Three electrons on a sphere around a monopole

Three electrons move on a continuous sphere of radius R = 2 bohr, pierced evenly by two flux quanta (all Landau levels, no Zeeman term). In units of R and ħ²/mR², and with kinetic momenta π, H = Σ½πᵢ² + ΣV over three pairs, with V = 2/r along the chord r. E is the lowest level with S = 3/2, L = 0.

Bounds are rounded outwards (lower ones down, upper ones up); a tiny safety margin can shift even round values. Gaps come from the printed numbers.

Shells l = 1, 2, 3, 4, … have energies 0.5, 2.5, 5.5, 9.5, … This symmetry first occurs in the configuration (1)³, and has 1, 1, 1, 1, 1, 1, 1, … multiplets at kinetic energies 1.5, 5.5, 8.5, 10.5, 11.5, 15.5, 16.5, … So r ≤ 2 gives E ≥ 1.5 + 3 × 1 = 4.5.

In Legendre polynomials 1/r = ΣPₖ and r = 4/3 − (4/5)P₁ − (4/21)P₂ − (4/45)P₃ − … By exchange symmetry and angular momentum J, that state and the first of some other symmetries have these numbers of pairs.
pair | J | ⟨1/r⟩ = ⟨P₀⟩ + ⟨P₁⟩ + … | ⟨r⟩ | S = 3/2, L = 0 | S = 1/2, L = 1 | S = 1/2, L = 2 | S = 1/2, L = 0
(1)², antisymmetric | 1 | 1 − 1/4 − 1/20 = 7/10 | 54/35 | 3 | 3/2 | 3/2 | 0
(1)², symmetric | 0 | 1 − 1/2 + 1/10 = 3/5 | 12/7 | 0 | 2/3 | 0 | 0
(1)², symmetric | 2 | 1 + 1/4 + 1/100 = 63/50 | 198/175 | 0 | 5/6 | 3/2 | 1
(1)(2), antisymmetric | 1 | 1 − 3/10 + 1/10 − 3/35 = 5/7 | 164/105 | 0 | 0 | 0 | 3/2
(1)(2), symmetric | 1 | 1 − 1/5 − 1/5 + 3/35 = 24/35 | 32/21 | 0 | 0 | 0 | 1/2
For S = 3/2, L = 0, first order is 1.5 + 2 × (2.1000), so E ≤ 5.701. Bazley's V ≥ Π(ΠV⁻¹Π)⁻¹Π, with Π projecting on this configuration, puts 1/⟨r⟩ for ⟨1/r⟩, giving 1.5 + 2 × (1.9444) ≈ 5.389. The untouched levels start at 5.5, so E ≥ 5.388.

Projecting V + c on all products under a kinetic cut leaves the others above cut − 3c. For example 1/(V + 13.6) ≈ 0.0648 − 0.00652P₁ − 0.00524P₂ − 0.00435P₃ − … Against Rayleigh–Ritz there, relative to the Coulomb shift 4.12:
cut | multiplets | c | lower | upper | gap | time
8.5 | 2 | 0.9 | 5.590 | 5.637 | 1.1% | 20 ms
16.5 | 6 | 3.6 | 5.6120 | 5.6184 | 0.16% | 50 ms
26.5 | 13 | 6.9 | 5.6147 | 5.6172 | 0.061% | 0.16 s
46.5 | 28 | 13.6 | 5.61591 | 5.61672 | 0.020% | 3.0 s
At the last cut c = 0 would give 5.61432. Altogether 5.61591 ≤ E ≤ 5.61672. In the trial state's main configurations, the projected (and trial) state has weight 0.985 (0.985) in (1)³, 0.013 (0.013) in (1)(2)² and 0.001 (0.001) in (1)(2)(3), and its pairs average P₁ ≈ −0.291 (−0.291), P₂ ≈ −0.053 (−0.053) and P₃ ≈ 0.016 (0.016).

The same method encloses those other symmetries' lowest levels.
symmetry | first in | first order | lowest level | against E
S = 1/2, L = 1 | (1)³ | 1.5 + 2 × (1.0500 + 0.4000 + 1.0500) ≈ 6.500 | [5.963, 5.981] | 0.34628 to 0.36509 above
S = 1/2, L = 2 | (1)³ | 1.5 + 2 × (1.0500 + 1.8900) ≈ 7.380 | [6.422, 6.453] | 0.80528 to 0.83709 above
S = 1/2, L = 0 | (1)²(2) | 3.5 + 2 × (1.2600 + 1.0714 + 0.3429) ≈ 8.849 | [8.274, 8.302] | 2.65728 to 2.68609 above